Glauber dynamics of a lattice gas on the checkerboard lattice

Every site of the checkerboard lattice (each site has 4 axial bonds and 2 diagonal bonds) has a particle (●) or none (○). A configuration's weight has a factor 3/2 per axial bond with both ends occupied, 1/3 per diagonal bond with both ends occupied and 2/3 per particle. At rate 1 each site is redrawn given the rest. Bound the generator's least nonzero decay rate Δ, for all large periodic systems whose sides are multiples of 6 cells.

All bounds and ranges are rounded outwards (lower limits down, upper ones up). The percentage width comes from the printed bounds.

Dobrushin's bound. A one-site difference between two coupled copies heals at rate 1. It spreads to a neighbour no faster than its influence, the total variation by which it changes that neighbour's law. So Δ ≥ 1 − Σ influence. Throughout, outside neighbours are treated as independent, even if shared or adjacent, which only adds cases. A site's law, as one neighbour (the partner) changes, with one row for each value of its odds:
other neighbours | odds ●:○ without the partner | P(●) if the partner is ●, ○ | influence
axial bond (largest only):
axial ●●●, diagonal ●● | 1:4 | 3/11, 1/5 | 4/55
axial ●●●, diagonal ●○ | 3:4 | 9/17, 3/7 | 12/119
axial ●●●, diagonal ○○ | 9:4 | 27/35, 9/13 | 36/455
axial ●●○, diagonal ●○ | 1:2 | 3/7, 1/3 | 2/21
axial ●●○, diagonal ○○ | 3:2 | 9/13, 3/5 | 6/65
axial ●○○, diagonal ●○ | 1:3 | 1/3, 1/4 | 1/12
axial ●○○, diagonal ○○ | 1:1 | 3/5, 1/2 | 1/10
axial ○○○, diagonal ○○ | 2:3 | 1/2, 2/5 | 1/10
diagonal bond (largest only):
axial ●●●●, diagonal ● | 9:8 | 3/11, 9/17 | 48/187
axial ●●●●, diagonal ○ | 27:8 | 9/17, 27/35 | 144/595
axial ●●●○, diagonal ● | 3:4 | 1/5, 3/7 | 8/35
axial ●●●○, diagonal ○ | 9:4 | 3/7, 9/13 | 24/91
axial ●●○○, diagonal ● | 1:2 | 1/7, 1/3 | 4/21
axial ●●○○, diagonal ○ | 3:2 | 1/3, 3/5 | 4/15
axial ●○○○, diagonal ○ | 1:1 | 1/4, 1/2 | 1/4
axial ○○○○, diagonal ○ | 2:3 | 2/11, 2/5 | 12/55
Here 1 − (4·12/119 + 2·4/15) gives Δ ≥ 0.0633.

Pairs. Minus the generator is a sum H of projectors hₓ = 1 − (conditional average over site x), which commute unless adjacent, so H² ≥ H + Σ{h,h′} over bonds. Also {h,h′} ≥ −c(h + h′), with c the two sites' maximal correlation given the rest. The largest distinct values:
bond | their odds without each other | joint weights | c²
axial | 3:4, 3:4 | [[27,24], [24,32]] | 288²/(51·56·51·56) = 144/14161
diagonal | 3:2, 3:2 | [[3,6], [6,4]] | 24²/(9·10·9·10) = 16/225
So the largest c on each bond equals the largest influence, and this gains nothing on Dobrushin.

The coefficient of h may depend on the other sites, which h leaves alone. An exact check shows {h,h′} + ah + a′h′ ≥ 0 with these a, listed by the site's odds without its partner, for partner ●, ○:
diagonal bond: 9:8 → 0.295, 0.243; 27:8 → 0.227, 0.278; 3:4 → 0.319, 0.201; 9:4 → 0.28, 0.243; 1:2 → 0.319, 0.164; 3:2 → 0.332, 0.213; 1:3 → 0.328, 0.127; 2:9 → 0.267, 0.1; 2:3 → 0.378, 0.173; 1:1 → 0.359, 0.196
axial bond: 1:4 → 0.06, 0.078; 3:4 → 0.09, 0.114; 9:4 → 0.069, 0.108; 1:6 → 0.038, 0.069; 3:2 → 0.079, 0.117; 1:9 → 0.027, 0.055; 2:27 → 0.009, 0.074; 2:9 → 0.045, 0.088; 2:3 → 0.079, 0.121; 1:2 → 0.079, 0.107; 1:3 → 0.06, 0.1; 1:1 → 0.085, 0.12
Over its bonds, a site's a add up, for example, to 2·0.319 + 0.078 + 3·0.038 = 0.83 amid axial ●●●○, diagonal ●●; 0.201 + 0.28 + 0.114 + 3·0.079 = 0.832 amid axial ●●●○, diagonal ●○; 0.164 + 0.332 + 2·0.107 + 2·0.06 = 0.83 amid axial ●●○○, diagonal ●○; 0.127 + 0.359 + 0.045 + 3·0.1 = 0.831 amid axial ●○○○, diagonal ●○; 2·0.243 + 0.108 + 3·0.079 = 0.831 amid axial ●●●○, diagonal ○○; 2·0.213 + 2·0.117 + 2·0.085 = 0.83 amid axial ●●○○, diagonal ○○; 2·0.196 + 0.079 + 3·0.12 = 0.831 amid axial ●○○○, diagonal ○○. The largest possible sum is 0.832, so Δ ≥ 0.168.

Clusters. A semidefinite program shares the products in H² among the bonds and the connected sets of k sites, so that each set's Σb{h,h′} + Σah is ≥ 0 for every boundary. Then Δ ≥ 1 − Σa, summed over the sets that contain a site.
k | shapes | boundary cases | Δ ≥ (each a constant) | Δ ≥ (each a depends on the neighbours) | unknowns in the latter | seconds
2 | 2 | 133 | 0.0633 | 0.172 | 44 | 0.06
3 | 4 | 2394 | 0.430 | 0.487 | 274 | 6
Without the positive products of non-neighbours, k = 3 gives 0.487.

Upper bound. Δ ≤ ⟨H²⟩/⟨H⟩ for any test function. Take Σεₓuₓ, with u = 1, 0 on ●, ○ and ε having phases in multiples of π/3 whose differences have mean cosine 0 on axial bonds and −1 on diagonal bonds (averaging over the pattern's symmetric images gives every such bond that mean). With dₓ = hₓuₓ, the ratio is 1 + 2Σ_bonds Re(ε*ε′)⟨dd′⟩/Σ_sites |ε|²⟨d²⟩. Each average lies between its extremes over all boundary conditions of a surrounding patch:
patch | ⟨d²⟩ | ⟨dd′⟩ axial | ⟨dd′⟩ diagonal | Δ ≤
10 sites (0.04 s) | 0.163 to 0.228 | −0.0211 to −0.012 | 0.034 to 0.0542 | 0.702
14 sites (0.06 s) | 0.176 to 0.223 | −0.021 to −0.0128 | 0.0347 to 0.0534 | 0.689
20 sites (0.8 s) | 0.187 to 0.218 | −0.0199 to −0.0139 | 0.0381 to 0.0514 | 0.651
Per cell, the last is 1 + (−4·0.0381)/(2·0.218). So 0.487 ≤ Δ ≤ 0.651, a width of 25% of the upper bound.